Consistent marginals for a spin-(1, 1, ½) Heisenberg strip with three sites, one heptagon and one octagon per cell

Each cell n ∈ ℤ has spins aₙ, bₙ and cₙ of lengths 1, 1 and ½ (ħ = 1), and

H = Σₙ [aₙ·bₙ + aₙ·bₙ₊₁ + bₙ·cₙ + cₙ·aₙ₊₂].

Bound the ground-state energy per cell, e, by requiring a cluster's density matrix to look translation invariant.

Gaps and percentages come from the printed, rounded numbers, unless stated otherwise.

On the consecutive sites c₁, a₂, b₂, c₂, a₃, b₃ (written c₁…b₃), sharing each term equally among its copies gives

K = (1/2) (a₂·b₂ + a₃·b₃) + a₂·b₃ + b₂·c₂ + c₁·a₃,

whose translates add up to H. The lowest sectors of K begin at −4.8331 for total spin 0 (9 multiplets), −4.374 for 1 (21) and −3.206 for 2 (21). So e ≥ −4.834 (bounds are verified and rounded outwards). Averaged over translations, the true state has the same reduced density matrix (marginal) on c₁a₂b₂ and c₂a₃b₃, and minimizing ⟨K⟩ under that condition raises the bound to −4.676. To see what matters, each row below requires one more operator to have the same mean on all its copies in the cluster. Each was picked for its gain and simplicity, from up to 13 tried at that step.

operator | copies' means in the previous optimal density matrix | e ≥ | part of the full gain so far | lost if only this row is dropped (from unrounded values)
cₙ·aₙ₊₁ | −0.29, 0.24 | −4.697 | 87% | 34%
aₙ·bₙ | −1.30, −1.22 | −4.686 | 94% | 8%
{cₙ·aₙ₊₁, aₙ₊₁·bₙ₊₁} (anticommutator) | 0.11, 0.25 | −4.676 | 100% | 6%

The multipliers of these conditions add terms that cancel between translates. Rounded, they give the certificate

K′ = 0.2 a₂·b₂ + 0.8 a₃·b₃ + a₂·b₃ + b₂·c₂ + c₁·a₃ − 0.8 c₁·a₂ + 0.8 c₂·a₃ − 0.1 {c₁·a₂, a₂·b₂} + 0.1 {c₂·a₃, a₃·b₃}.

The lowest sectors of K′ begin at −4.6771 for total spin 0, −4.504 for 1 and −3.762 for 2. So e ≥ −4.678. The last row's −4.676 uses the multipliers before rounding, in a separate certificate.

On a₁…a₃, equal shares give −4.364, and equal marginals on a₁…a₂ and a₂…a₃ give −3.994.

operator | copies' means in the previous optimal density matrix | e ≥ | part of the full gain so far | lost if only this row is dropped (from unrounded values)
bₙ·aₙ₊₁ | −1.27, 0.75 | −4.106 | 70% | under 0.1%
aₙ·cₙ | 0.10, 0.47 | −4.050 | 85% | 8%
aₙ·bₙ | −1.34, −1.12 | −4.039 | 88% | 12%
aₙ·aₙ₊₁ | 0.61, 0.47 | −4.024 | 92% | 8%
{aₙ·aₙ₊₁, aₙ₊₁·bₙ} (anticommutator) | −1.33, −1.57 | −4.012 | 95% | 4%
(aₙ·cₙ)(bₙ·aₙ₊₁) | −0.04, 0.06 | −4.008 | 96% | 2%
(aₙ·aₙ₊₁)(bₙ·cₙ) | −0.175, −0.253 | −4.005 | 97% | 0.8%

Rounded, the multipliers of these conditions give

K″ = a₂·b₂ + a₁·b₂ + 0.5 b₁·c₁ + 0.5 b₂·c₂ + c₁·a₃ − 0.2 a₁·c₁ + 0.2 a₂·c₂ + 0.4 a₁·a₂ − 0.4 a₂·a₃ + 0.1 {a₁·a₂, a₂·b₁} − 0.1 {a₂·a₃, a₃·b₂} − 0.1 (a₁·c₁)(b₁·a₂) + 0.1 (a₂·c₂)(b₂·a₃) + 0.1 (a₁·a₂)(b₁·c₁) − 0.1 (a₂·a₃)(b₂·c₂).

The multiplier of bₙ·aₙ₊₁ rounds to zero. The lowest sectors of K″ begin at −3.855 for total spin 0, −4.007 for 1 and −4.004 for 2. So e ≥ −4.007. The last row's −4.005 uses the multipliers before rounding, and the full −3.994 uses all the conditions, in separate certificates.

Matrix-product states of bond dimension χ give e ≤ −2.820 (χ = 2), −3.105 (χ = 4), −3.375 (χ = 8), −3.551 (χ = 16) and −3.597 (χ = 32). The best product state found has −2.715, so the correlation energy is about 0.882. The table's three lower bounds impose no condition, equal means for the terms of H, and equal marginals. The gap from the third to −3.597 is given relative to the correlation energy.

best cluster tried of each length | states | no condition | terms of H | marginals | gap | time
c₁…b₃ | 324 | −4.834 | −4.834 | −4.676 | 122% | 0.6 s
a₁…a₃ | 972 | −4.364 | −4.340 | −3.994 | 45% | 0.4 s
c₁…a₄ | 1944 | −4.338 | −4.293 | −3.962 | 41% | 0.7 s
c₁…b₄ | 5832 | −4.129 | −4.002 | −3.839 | 27% | 6 s

Hence −3.839 ≤ e ≤ −3.597. The lower bound comes from the marginals on c₁…b₄, by a separate certificate that is not printed. On c₁…b₄, operators outside H close 40% of the gap left at −4.002.

uncertified mean | optimum on 6 spins | on 9 | trial state
aₙ·bₙ | −1.284 | −1.186 | −1.156
aₙ·bₙ₊₁ | −1.423 | −1.254 | −1.190
bₙ·cₙ | −0.984 | −0.699 | −0.630
cₙ·aₙ₊₂ | −0.984 | −0.699 | −0.621
cₙ·aₙ₊₁ | −0.066 | −0.125 | −0.118
{cₙ·aₙ₊₁, aₙ₊₁·bₙ₊₁} | 0.163 | 0.136 | 0.103

The optimum has entropy under 0.01 bits on c₁…b₃ but 3.06 on c₁a₂b₂, a drop that no translation-invariant state can have. On c₁…b₄ the drop is 1.3 bits.